Quantum bond vibrations in a C₁₄H₈⁻ skeleton with four five-membered rings

In a Su–Schrieffer–Heeger model without Coulomb terms, 15 π electrons in all, each of spin ½, move on 14 carbon atoms, bonded along 1–2–3–4–5–1, 2–8–7–6–3, 6–11–12–13–14–10–11, 7–9–10. The one-electron matrix h has −t on each of the 17 bonds, and each t is the coordinate of its own untruncated oscillator, with the potential (t − 1)²/κ and the quantum ω. In units of an unstrained bond's hopping, κ = 1 and ω = 0.1. Enclose the ground energy E, counted from the free oscillators' zero-point energy.

Bounds are rounded outwards (lower ones down, upper ones up), and both terms of a bond's energy are rounded so as to lower it. The tables' gaps come from the printed numbers.

At t = 1, det(x + h) = (x − 1)(x² + x − 1)(x³ − 4x − 1)(x⁸ − 11x⁶ + 36x⁴ − 6x³ − 37x² + 14x + 1). The occupied Hückel levels are −2.577, −2.115, −1.551, −1.180, −1.000, −0.618, −0.507, 0.062, the last singly, which before rounding give −19.036. A Lewis structure that doubles 1–5, 2–8, 3–4, 6–11, 7–9, 10–14, at t = 2, gives E ≤ −6·3 = −18.

At any geometry the electrons' energy is at least −tr|X| + μ, with X = h − μ, and tr|X| ≤ tr(A + XA⁻¹X)/2 for every matrix A > 0. That is quadratic in the t's, so H lies above a set of softened harmonic oscillators. For μ = 0 and a diagonal A, each atom adds −A/2. A bond gains −ct², with c the mean of 1/A on its two atoms, and its ground energy is −c/(1 − κc) + (ω/2)(√(1 − κc) − 1).
A = 2.6, as in McClelland's bound, gives E ≥ −14·1.3 − 17(0.625 + 0.0108) = −29.0086. Better, take A = 2.4 on the eight atoms with two bonds and 2.8 on the six atoms with three bonds:
four bonds of type 2–2: c = 5/12, 1 − κc = 7/12, energy −0.7143 − 0.0119
eight bonds of type 2–3: c = 65/168, 1 − κc = 103/168, energy −0.6311 − 0.0109
five bonds of type 3–3: c = 5/14, 1 − κc = 9/14, energy −0.5556 − 0.01
So E ≥ −(8·2.4 + 6·2.8)/2 − 4·0.7262 − 8·0.642 − 5·0.5656 = −28.8688.

From above, relaxing the bonds to t = 1 + κp, with p the bond order, moves the levels to −3.94, −3.32, −2.47, −1.87, −1.61, −1.06, −0.70, 0.05, at an elastic cost of 5.454. From the unrounded levels, that determinant gives E ≤ −24.467, and mixing in states with one phonon and one electron–hole pair gives E ≤ −24.557 (0.1 s). The tables give upper minus lower bound relative to the upper bound's gain over Hückel, here 5.521. The choice A = |X|, with μ at the Fermi level, makes the inequality exact at one geometry, but here μ lies on the half-filled level, so |X| is singular. The first two rows are worked above, and the last bound is a separate certificate with a full matrix A.
A | E ≥ | gap
a number | −29.0086 | 81%
by number of bonds | −28.8688 | 78%
optimized (40 ms) | −25.133 | 10%

The optimized A leaves frequencies of 0.17 to 0.81 times ω. Against the determinant it loses 0.666, 39% of that in the potential's minimum and 61% in zero-point energy, while the phonon admixture gains 0.090. Uncertified:
bonds | relaxed t | mean t in the lower bound
1–2, 10–14 | 1.48 | 1.50
1–5, 13–14 | 1.72 | 1.68
2–3, 10–11 | 1.44 | 1.44
2–8, 9–10 | 1.64 | 1.60
3–4, 11–12 | 1.63 | 1.60
3–6, 6–11 | 1.47 | 1.48
4–5, 12–13 | 1.58 | 1.59
6–7 | 1.47 | 1.44
7–8, 7–9 | 1.55 | 1.56

one change | range of relaxed t | E ≥, optimized A | E ≤ | gap
ω = 0.03 | as above | −24.841 | −24.496 | 6.3%
ω = 0.3 | as above | −25.861 | −24.703 | 20%
ω = 0.5 | as above | −26.491 | −24.821 | 29%
ω = 1 | as above | −27.866 | −25.051 | 47%
κ = 0.1 | 1.05 to 1.07 | −19.698 | −19.590 | 19%
κ = 0.2 | 1.09 to 1.14 | −20.314 | −20.144 | 15%
κ = 0.3 | 1.14 to 1.21 | −20.923 | −20.697 | 14%
κ = 1.2 | 1.53 to 1.88 | −26.349 | −25.661 | 10%
κ = 1.5 | 1.52 to 2.25 | −28.205 | −27.321 | 11%